Twelve s and d bosons between the U(5), O(6) and SU(3) limits: the lowest L = 6 level

In the interacting boson model of a nucleus, twelve bosons occupy one s and five d states. With n_d the number of d bosons, d̃_m = (−1)^m d_(−m) and T_k = [d† × d̃] coupled to rank k,
H = 60 n_d − Q·Q, Q = d†s + s†d̃ − 0.8 (√7/2) T₂,
in units of the quadrupole strength. Bound E, the lowest energy with angular momentum L = 6.

After allowing for any numerical error, bounds are rounded outwards (lower ones down, upper ones up), and gaps come from the printed numbers. In the pair matrices, diagonal elements are rounded down, and the others away from zero.

Q = 0.2 Q′ + 0.8 Q″ mixes generators of O(6) and SU(3), so Q·Q = 0.2 Q′·Q′ + 0.8 Q″·Q″ − 0.28 T₂·T₂. In the labels σ of O(6) and τ of O(5), Q′·Q′ = σ(σ + 4) − τ(τ + 3), while Q″·Q″ = C/2 − 3L(L + 1)/8 with the SU(3) Casimir C = λ² + μ² + λμ + 3λ + 3μ, and T₂·T₂ = [4n_d(n_d + 5) − 4τ(τ + 3) + L(L + 1)]/14. So at L = 6, H = f − 0.2 σ(σ + 4) − 0.4 C, with f = 60.4 n_d + 0.08 n_d² + 0.12 τ(τ + 3) + 13.44, and E is at least the sum of the parts' minima. This L allows τ = 3, 4, 5, 6, 7, … with n_d = τ, τ + 2, …, and f is least at n_d = 3, τ = 3. With σ ≤ 12 and C ≤ 24·27 (at λ = 24, μ = 0), E ≥ 197.52 − 38.4 − 259.2 ≥ −100.08. The first two parts both conserve τ, and together are tridiagonal in n_d, since σ(σ + 4) = 12·16 − P†P with P = d̃·d̃ − s². At τ = 3 the diagonal is (173.52, 294, 418.32, 546.48, 678.48) and the off-diagonal −0.2·(√1584, √2184, √1800, √816), with no eigenvalue below 172.99. Next, τ = 4 has none below 232.00, τ = 5 none below 291.83 and τ = 6 none below 352.47, nor do the remaining τ. So E ≥ 172.99 − 259.2 ≥ −86.21.

H is also a sum over 66 pairs, once one-body terms are shared among 11 partners. On the pair states (s², d²) of spin 0, (sd, d²) of spin 2 and d² of spin 4, the pair Hamiltonian, rounded so that its lowest eigenvalues can only fall, is [−0.9091, −4.4722; −4.4722, 8.2836], [2.8072, 2.9934; 2.9934, 11.0036] and 9.8836, with lowest eigenvalues ≥ −2.7258, 1.8303 and 9.8836. So E ≥ 66·(−2.7258) ≥ −179.91. Fixing ⟨L·L⟩ = 42 gives −61.34. That optimum is no state, since its unrounded moments give ⟨|d†s − s†d̃|²⟩ ≈ −42 and ⟨T₃·T₃⟩ ≈ −1.9.

Squares of one-body operators can't be negative, so they can be subtracted from H first, as can any multiple of L·L − 42, which vanishes in this sector. The best choice, rounded, is O₁†·O₁ + 1.165 (L·L − 42), with O₁ = −0.44 d†s + 1.56 s†d̃ + 0.15 (√7/2) T₂. The pair matrices become [−0.3438, −1.4025; −1.4025, 21.2057], [−0.0269, 2.6791; 2.6791, 17.0313] and −0.4381, with lowest eigenvalues ≥ −0.4347, −0.4378 and −0.4381. So E ≥ 66·(−0.4381) ≥ −28.92. Unrounded, the bound is −28.72. Reoptimized, it falls to −57.33 without the squares of rank 2, while any other one kind can be left out to these digits.

The lowest L = 6 states of the three symmetry limits, and diagonalization (243 states), give upper bounds. The relaxations' moments are uncertified.
source | bound on E | ⟨n_d⟩ | ⟨n_d²⟩ | ⟨Q·Q⟩
U(5) vibrator | ≤ 72.73 | 3.00 | 9.00 | 107.28
O(6) γ-soft rotor | ≤ 153.81 | 5.77 | 36.00 | 192.35
SU(3) rotor | ≤ 208.29 | 7.96 | 65.89 | 269.10
diagonalization | ≤ 42.45 | 3.62 | 14.07 | 175.03
with squares (40 ms) | ≥ −28.72 | 1.24 | 11.35 | 103.10
pairs and L·L (30 ms) | ≥ −61.34 | 1.63 | 19.60 | 159.33
So −28.72 ≤ E ≤ 42.45, with the lower bound from the unrounded squares, which aren't printed. Relative to the quadrupole energy 175.03, the gaps are 81% for the separate Casimirs, 74% for the tridiagonal bound, 59% for pairs with ⟨L·L⟩ fixed and 41% with squares. Those last two fix only the mean of L·L, and mixing 7/100 of the true L = 24 level into the L = 0 one meets that at the energy (7/100)·652.32 + (93/100)·(−76.54) ≈ −25.52, which no positivity condition could exclude.

Two lower bounds and the upper bound, for even L up to 8:
L | tridiagonal | with squares | E ≤
0 | −271.67 | −77.10 | −76.54
2 | −213.25 | −70.34 | −41.37
4 | −151.43 | −54.27 | −1.97
6 | −86.21 | −28.72 | 42.45
8 | −17.60 | 6.29 | 91.91
E(2) − E(0) lies between 6.20 and 35.73, and the ratio [E(4) − E(0)]/[E(2) − E(0)] between 0.63 and 12.03.